Certified bond orders and charges of a 10-site piece of the triangular lattice in the Hubbard model

The sites, with one orbital each, lie on a triangular grid:

 1   2   3   4
       5   6   7   8
         9      10

The 15 nearest-neighbour bonds are 1–2–3–4, 5–6–7–8, 2–5, 3–5, 3–6, 4–6, 4–7, 5–9, 6–9, 7–10 and 8–10. The Hamiltonian is H = −t Σ hᵢⱼ + U Σ nᵢ↑nᵢ↓, where hᵢⱼ = Σσ (c†ᵢσ cⱼσ + h.c.) hops along a bond. Here t = −1 and U = 1, so energies are in units of |t|.

Consider the lowest state of this finite lattice model with 10 electrons and total spin S = Sᶻ = 0, or the equal mixture if there are several. We bound its expectation values of 12 local operators X, such as h₃₆, n₈, n₁↑n₁↓ and S₈·S₁₀. A bond's order is ⟨hᵢⱼ⟩/2.

Bounds are rounded outwards (lower ones down, upper ones up, after a tiny safety margin that can shift even round values). Ratios and percentages come from the printed numbers.

The one-electron levels are −2.085, −1.684, −1.375, −1.162, −1, −0.098, 0.668, 1.091, 2.117 and 3.528, so 10 free electrons close a shell below a gap of 0.902. Site by site, the frontier orbitals are (0, 0, 0, 0, 0, 0, 0, 0.71, 0, −0.71) at −1 and (0.69, −0.07, −0.43, 0.14, −0.25, 0.21, 0.21, −0.19, 0.31, −0.19) at −0.098. A Lanczos vector of spin 0 over 63,504 determinants shows that the lowest singlet has ⟨H⟩ ≤ −12.1469, against −12.0069 for the best determinant found, a correlation energy of 0.1400. So that singlet's ⟨X⟩ lies between the least and greatest values over all moments that obey its ceiling on ⟨H⟩, make ⟨A†B⟩ a positive semidefinite matrix, and have ⟨A†Z⟩ = 0 for Z = Σnᵢ − 10 and the total Sᶻ and S⁺. They are also invariant under spin rotations and the symmetry (8↔10). A and B run over 1, cᵢσ, nᵢ, nᵢ↑nᵢ↓, cᵢ↑cᵢ↓ and the spins Sᵢ and the families below, together with adjoints, spin-rotated images and i ↔ j.

level | added | moments | ⟨H⟩ ≥ | room under the ceiling | room/correlation energy | seconds for all X
1 | nᵢ↓cᵢ↑ on the 10 sites | 386 | −12.3039 | 0.1570 | 112% | 2.6
2 | Sᶻᵢcⱼ↑ + S⁻ᵢcⱼ↓ on the 15 bonds | 1047 | −12.1869 | 0.0400 | 29% | 20
3 | c†ᵢσ cⱼσ′ and cᵢσ cⱼσ′ on the 15 bonds | 1701 | −12.1799 | 0.0330 | 24% | 68
4 | stationarity conditions, ⟨[H, A†B]⟩ = 0, true of any eigenstate, for A and B of the form cᵢ↑ or nᵢ↓cᵢ↑ | 1780 | −12.1759 | 0.0290 | 21% | 90

Each end of each interval on ⟨X⟩ has its own verified certificate.

X | free electrons | level 1 | level 2 | level 3 | level 4 | symmetry-averaged trial state
h₁₂ | −1.298 | [−1.77, −0.96] | [−1.61, −1.20] | [−1.593, −1.228] | [−1.477, −1.358] | −1.421
h₂₃ | −1.039 | [−1.34, −0.46] | [−1.15, −0.70] | [−1.127, −0.725] | [−0.988, −0.869] | −0.941
h₂₅ | −0.870 | [−1.22, −0.34] | [−1.03, −0.58] | [−1.008, −0.607] | [−0.864, −0.745] | −0.806
h₃₆ | −0.366 | [−0.85, 0.12] | [−0.58, −0.09] | [−0.557, −0.114] | [−0.407, −0.264] | −0.327
h₈,₁₀ | −1.618 | [−1.84, −0.90] | [−1.75, −1.40] | [−1.739, −1.442] | [−1.661, −1.504] | −1.626
h₃₆ − h₈,₁₀ | 1.252 | [0.31, 1.78] | [0.95, 1.57] | [0.994, 1.539] | [1.133, 1.373] | 1.299
n₁ | 0.437 | [0.29, 1.06] | [0.41, 0.78] | [0.426, 0.759] | [0.536, 0.649] | 0.573
n₈ | 1.191 | [0.88, 1.30] | [1.083, 1.236] | [1.097, 1.229] | [1.123, 1.186] | 1.171
n₁↑n₁↓ | 0.048 | [−0.01, 0.24] | [0.011, 0.115] | [0.015, 0.109] | [0.039, 0.075] | 0.053
n₆↑n₆↓ | 0.354 | [0.10, 0.51] | [0.220, 0.405] | [0.228, 0.397] | [0.284, 0.340] | 0.316
S₃·S₆ | −0.013 | [−0.56, 0.56] | [−0.082, 0.046] | [−0.067, 0.039] | [−0.060, 0.034] | −0.005
S₈·S₁₀ | −0.245 | [−0.63, 0.63] | [−0.401, −0.213] | [−0.388, −0.235] | [−0.333, −0.270] | −0.309

Level 1 proves that ⟨h₃₆⟩ > ⟨h₈,₁₀⟩. Level 4 proves that the interaction lowers ⟨S₈·S₁₀⟩. Subtracting level 4's intervals of h₃₆ and h₈,₁₀ would give [1.097, 1.397], 1.25 times as wide as bounding the difference itself. Stationarity narrows the intervals by 11% for S₃·S₆ up to 70% for h₂₃.

A worse trial state raises the ceiling. At level 3 the interval for h₈,₁₀ then grows like this:

ceiling raised by | room | interval | width/√room
0 | 0.0330 | [−1.739, −1.442] | 1.6
0.03 | 0.0630 | [−1.780, −1.360] | 1.7
0.1 | 0.1330 | [−1.840, −1.199] | 1.8
0.5 | 0.5330 | [−1.972, −0.464] | 2.1

From the first row to the third, the width goes as the room to the power 0.55, near the ½ expected if the least energy at fixed ⟨X⟩ is quadratic in ⟨X⟩.